⁴⁸Ti in the d3/2–f7/2 shell model with pairing and quadrupole forces, spin 0

⁴⁸Ti is modelled as six protons and ten neutrons outside an inert ³²S core, in the finite basis of the orbits 0d3/2 and 0f7/2 at ε = 0 and 2.9 MeV. They interact only through isovector pairing of time-reversed states, with G = 0.5 MeV (so that a J = 0 pair in one orbit gains (j + ½)G), and the force −0.15 MeV·(r₁r₂/b²)² P₂(cos θ₁₂) between distinct nucleons, for oscillator orbitals of length b. Bound E, the lowest of the 133 levels with spin I = 0 and either parity.

Bounds are rounded outwards (lower ones down, upper ones up). Gaps come from the printed numbers.

Diagonal elements of the interaction V, in MeV:
d3/2–d3/2, J = 0…3: −1.37, −0.07, 0.22, −0.07
d3/2–f7/2, J = 2…5: −0.34, 0.11, 0.29, −0.16 (T = 0) and −0.34, 0.11, 0.29, −0.16 (T = 1)
f7/2–f7/2, J = 0…7: −2.72, −0.59, −0.34, −0.03, 0.24, 0.38, 0.24, −0.34
Between J = 0 pairs in d3/2, f7/2, V ≈ [−1.37, −1.41; −1.41, −2.72].

Average over all determinants of protons (d3/2)⁴ (f7/2)², neutrons (d3/2)⁴ (f7/2)⁶. Pair counts times means of the unrounded V, isospin 0 then 1, are 10·(−0.07350) + 18·(−0.04417) for d3/2–d3/2 and 6.75·(−0.08036) + 21.25·0.03189 for f7/2–f7/2, with a mean of 0 for the other 64 pairs. With Σε = 23.2, this centroid, taken without regard to spin, is 21.81.

H is the sum over 120 pairs of V + (ε₁ + ε₂)/15, whose lowest eigenvalues, with their (J, T), are at least −3.347 (0⁺, 1), −0.358 (0⁺, 1), −0.199 (1⁺, 0), −0.145 (2⁻, 0), −0.145 (2⁻, 1), −0.074 (1⁺, 0) and −0.074 (3⁺, 0). So E ≥ 120·(−3.347) ≥ −401.64. By Yang's bound one pair state holds at most 16·10/(2·24) = 10/3 pairs, so filling the multiplets gives E ≥ 10·(−3.347) + 10·(−0.358) + 10·(−0.199) + (50/3)·(−0.145) + 50·(−0.145) + 10·(−0.074) + (40/3)·(−0.074) ≥ −50.44.

Minimizing ⟨H⟩ over two-body density matrices that obey necessary conditions gives a lower bound. Coupled to good angular momentum, the matrix has 24 entries, with ⟨I²⟩ = 0 and ⟨T²⟩ ≥ 6. D, Q and G require ⟨O†O⟩ ≥ 0 for O = aa, a†a† and a†a, and T1 and T2 require ⟨O†O + OO†⟩ ≥ 0 for a†a†a† and a†a†a, in blocks labelled by the rank, parity and isospin of O. Where a row's optimum clearly violates a block not yet imposed, one is named. The last row gives up isospin averaging, to fix exactly Z = 6 valence protons.
conditions | blocks, largest size | E ≥ | gap | violated eigenvalue | time
D | 16, 2 | −219.30 | 3364% | G(1⁺, 0): −14 | 20 ms
DQ | 32, 2 | −28.53 | 623% | G(1⁺, 0): −1.6 | 20 ms
DG | 40, 2 | 10.53 | 62% | Q(5⁺, 0): −0.15 | 40 ms
DQG | 56, 2 | 12.21 | 38% | T2(3/2⁻, 1/2): −0.20 | 50 ms
+T1 | 89, 7 | 12.94 | 27% | T2(3/2⁻, 1/2): −0.13 | 0.1 s
+T2 | 128, 20 | 14.54 | 4.5% | – | 0.3 s
+sharp Z | 142, 40 | 14.64 | 3.0% | – | 2 s
From above, diagonalization in the better parity sector (2,654 states, 0.5 s) gives 14.85. So 14.64 ≤ E ≤ 14.85 MeV, with the lower bound from the +sharp Z row, whose own certificate isn't printed. Gaps to that upper bound are shares of 6.96 MeV, the trial state's gain below the centroid.

In the trial state, the DQG certificate's squares make up its gap of 2.64 MeV (Q 54%, G 46%). Of its 24 G blocks, these matter most. Listed, from unrounded values, are the lowest eigenvalue at the DQ optimum, the MeV lost if the block is dropped, its squares' value in the trial state, and the main transitions in its leading square (where that is well determined).
block | eigenvalue | loss | value | transitions
(3⁺, 0) | −1.60 | 3.9 | 0.06 | 65% f7/2→f7/2, 35% d3/2→d3/2
(5⁺, 0) | −0.76 | 3.3 | 0.08 | 100% f7/2→f7/2
(7⁺, 0) | −0.70 | 0.98 | 0.03 | 100% f7/2→f7/2
(5⁻, 0) | −1.09 | 0.58 | 0.02 | 93% f7/2→d3/2, 7% d3/2→f7/2
(2⁻, 0) | −1.09 | 0.55 | 0.01 | 95% f7/2→d3/2, 5% d3/2→f7/2
(1⁺, 0) | −1.60 | 0.31 | 0.001 | –
(4⁻, 0) | −1.09 | 0.27 | 0.04 | 89% f7/2→d3/2, 11% d3/2→f7/2
(1⁺, 1) | −0.60 | 0.23 | 0.96 | 100% f7/2→f7/2

The orbits' occupations (uncertified), and the number of pairs in the fullest J = 0 isotriplet:
optimum | d3/2 | f7/2 | pairs
DQ | 5.86 | 10.14 | 17.08
DQG | 7.53 | 8.47 | 3.63
+T1 | 6.58 | 9.42 | 3.92
+T2 | 7.50 | 8.50 | 3.49
diagonalization | 7.62 | 8.38 | 3.47

The lowest level of each of these spins, with the same H, has these two lower bounds and upper bound:
I | DQG | +T2, proton number fixed exactly | E ≤
0 | 12.21 | 14.64 | 14.85
2 | 12.32 | 14.86 | 17.14
4 | 12.59 | 15.41 | 18.02
6 | 13.05 | 16.32 | 18.10
8 | 13.69 | 17.63 | 19.72
10 | 14.59 | 19.33 | 21.49
Above the I = 0 level, I = 2 lies at 0.01 to 2.50, I = 4 lies at 0.56 to 3.38 and I = 6 lies at 1.47 to 3.46 MeV, and I = 8 and 10 lie above it too.